Frustrating spins 1 on a fan of 5 triangles

All 7 sites have spin s = 1. H = Σ J Sᵢ·Sⱼ over 11 bonds:
J = 3 on 2–7, 5–7
J = 1 on 1–2, 2–3, 4–5, 5–6
J = x on 1–7, 3–4, 3–7, 4–7, 6–7
As x rises from 0, bound the first point x* at which the ground state's total spin changes.

Bounds are rounded outwards (lower ones down, upper ones up), and the intercepts and slopes of the states' lines are rounded up. Percentages come from the printed bounds.

Write H = A + xB. For x ≤ 0, Lieb–Mattis applies to the sublattices {1,3,4,6,7} and {2,5}, of spins 5×1 = 5 and 2×1 = 2, so S = 3. Let E be the lowest energy with S = 3, and F that of the other 7 sectors. Certified diagonalization (<0.1 s) gives, at x = 0:
S | multiplets | energy ≥ | slope ⟨B⟩ ≤
0 | 36 | −11.784 | −0.525
1 | 91 | −12.221 | 0.721
2 | 105 | −12.766 | 2.345
3 | 84 | −13.320 | 4.258
4 | 49 | −10.357 | 3.322
5 | 21 | −6.642 | 1.602
6 | 6 | 0.127 | 3.146
The one sector left out has energy ≥ 9.999.

Split B into solvable pieces, with S(…) summing spins:
  0.5 S(3,4,7)² ≥ 0
  S₇·S(1,6) ≥ −1×(2 + 1) = −3
Subtract the squares' s(s+1) terms, 1.5×2 = 3. So B ≥ −3 − 3 = −6. By Weyl, F ≥ −12.766 − 6x while E's state at x = 0 gives E ≤ −13.319 + 4.258x, so x* ≥ 0.553/10.258 ≥ 0.0539.

E and F are concave, so they lie above their chords and below their states' lines ⟨A⟩ + x⟨B⟩. The spin holds while one of E's lines is under F's chords, and has changed once one of F's lines is under E's chords. A coarse scan first finds the spin changed at x = 0.5, so start there.
x = 0.5: E ≥ −11.368 with line −13.047 + 3.361x, and F ≥ −12.196 (S = 1) with line −11.995 − 0.399x.
  −13.319 + 4.258x minus F's chord is −0.553 at 0 and 1.006 at 0.5, so x* ≥ 0.5×0.553/1.559 ≥ 0.17.
  −11.995 − 0.399x minus E's chord is 1.325 at 0 and −0.8265 at 0.5, so x* ≤ 0.5×1.325/2.1515 ≤ 0.31.
x = 0.25: E ≥ −12.291 with line −13.277 + 3.949x, and F ≥ −12.326 (S = 2) with line −12.666 + 1.366x.
  −13.277 + 3.949x minus F's chord is −0.511 at 0 and 0.03625 at 0.25, so x* ≥ 0.25×0.511/0.54725 ≥ 0.2334.
  −12.666 + 1.366x minus E's chord is 0.654 at 0 and −0.0335 at 0.25, so x* ≤ 0.25×0.654/0.6875 ≤ 0.2379.
x = 0.235: E ≥ −12.3498 with line −13.2832 + 3.9726x, and F ≥ −12.346 (S = 2) with line −12.6744 + 1.3977x.
  [0, 0.235] is safe: at worst, at 0.235, −12.349 < −12.346.
  −13.2832 + 3.9726x minus F's chord is −0.003639 at 0.235 and 0.03595 at 0.25, so x* ≥ 0.235 + 0.015×0.003639/0.039589 ≥ 0.2363.
  −12.6744 + 1.3977x minus E's chord is 0.0038595 at 0.235 and −0.033975 at 0.25, so x* ≤ 0.235 + 0.015×0.0038595/0.0378345 ≤ 0.2366.

So 0.2363 ≤ x* ≤ 0.2366. The width is 0.13% of the lower end, and Weyl's bound reached 23% of that end. To first order in x, S = 2 would cross at (−12.766 + 13.32)/(4.258 − 2.345) ≈ 0.290. Classical spins start to cant near 0.243. Further diagonalization finds a ground state with S = 2 at x = 0.238; S = 1 at x = 0.5; S = 0 at x = 1; S = 1 at x = 1.5; S = 3 at x = 2, 3, 5 and 10.